An electron in a 135° sector with a harmonic potential and a Robin wall: local-energy bounds

In effective atomic units, H = −½∇² + 0.00125r² acts in the 2D continuum region r < 5, 0 < φ < 3π/4, with ∂ψ/∂r = −0.25ψ at r = 5 and ψ = 0 on the flat part of the boundary. The wave function is regular at r = 0. Bound E, the second level with the angular factor sin(4φ/3), from both sides. Levels are counted within that sector.

Bounds, including intermediate ones, are rounded outwards (lower ones down, upper ones up). Gaps and shortfalls come from the printed numbers.

Since 0.00125r² ≥ 0, and the second level without it is at least 0.7245, E ≥ 0.7245.

The angular factor is an eigenfunction of the angular Laplacian with eigenvalue −16/9. Put r = 5x and write the radial function as r^(4/3) f(x). On 0 < x < 1,
  Hf = [−48x f″ − 176f′ + 75x³ f]/(2400x).
The boundary condition is f′(1) = −(31/12)f(1). Any such f with one simple node and a bounded local energy e = Hf/f is the second eigenfunction of H − e, with eigenvalue 0, so E lies between the extremes of e. The node is put at x = 5/7. For e to stay finite, f needs f′(0) = 0 and f″(5/7) = −(77/15)f′(5/7).

The simplest choice is f = 108875 − 651940x² + 812448x³ − 277879x⁴ = (5 − 7x)(21775 + 30485x − 87709x² + 39697x³). Then e = (58413824 − 50812160x + 1633125x² + 2286375x³ − 6578175x⁴ + 2977275x⁵)/(52260000 + 73164000x − 210501600x² + 95272800x³), which is least near x = 0.55 and greatest at x = 0, so 0.691 ≤ E ≤ 1.118.

Degree 6 allows:
  f = (5 − 7x)(275 + 385x − 554x² − 885x³ + 1182x⁴ − 343x⁵) = 1375 − 5465x² − 547x³ + 12105x⁴ − 9989x⁵ + 2401x⁶,
  f′ = −10930x − 1641x² + 48420x³ − 49945x⁴ + 14406x⁵,
  f″ = −10930 − 3282x + 145260x² − 199780x³ + 72030x⁴,
  2400x·Hf = 2448320x + 446352x² − 15391275x³ + 18379760x⁴ − 6402771x⁵ − 41025x⁶ + 907875x⁷ − 749175x⁸ + 180075x⁹,
  e = (489664 + 774800x − 1993535x² + 885003x³ − 41550x⁴ − 66375x⁵ + 88650x⁶ − 25725x⁷)/(660000 + 924000x − 1329600x² − 2124000x³ + 2836800x⁴ − 823200x⁵).
Expand both polynomials in x^j(1 − x)^(7 − j):
j | numerator | denominator | ratio
0 | 489664 | 660000 | 0.7419
1 | 4202448 | 5544000 | 0.7580
2 | 12938209 | 18074400 | 0.7158
3 | 19677568 | 28188000 | 0.6981
4 | 16197352 | 22624800 | 0.7159
5 | 7088587 | 9367200 | 0.7567
6 | 1480035 | 1884000 | 0.7856
7 | 110932 | 144000 | 0.7704
The denominators are positive, so f has no other zero and e is a weighted mean of the ratios. Rows 3 and 6, rounded outwards, prove 0.6980 ≤ E ≤ 0.7856. Subdivision sharpens that to 0.7183 ≤ E ≤ 0.7741, with e least near x = 0.45.

The next level in the sector is Δ ≈ 0.953 higher. Polynomials that share a numerical solution's node, near x = 0.7071, are fitted to flatten e about its energy. Checked exactly, they give:
degree | lower | upper | gap/Δ | seconds
6 | 0.724 | 0.750 | 0.027 | 0.01
8 | 0.73641 | 0.73709 | 7.1e-4 | 0.02
10 | 0.736741 | 0.736754 | 1.4e-5 | 0.03
12 | 0.73674769 | 0.73674785 | 1.7e-7 | 0.04

At E ≈ 0.7367 the eigenfunction's series begins 1 − 3.95x² + 5.51x⁴, and f/1375 begins 1 − 3.97x² − 0.398x³ + 8.80x⁴ − 7.26x⁵. The printed f of degree 6 has ⟨r⟩ ≈ 2.826, against 2.861 for the eigenfunction (both uncertified). Its bounds are 0.059 Δ apart, while its mean energy is only 4.3e-4 Δ below E (from unrounded values). With the node held at 5/7, the fit of degree 12 gives only 0.717 ≤ E ≤ 0.780, a gap of 0.066 Δ. The comparison bound falls short of the best upper bound by 0.013 Δ (potential's minimum).

Local-energy bounds on the same level with ∂ψ/∂r = −σψ at r = 5:
σ | lower | upper
0 | 0.68423 | 0.68424
0.2 | 0.72650 | 0.72651
2 | 0.95434 | 0.95435
∞ (ψ = 0) | 1.13297 | 1.13298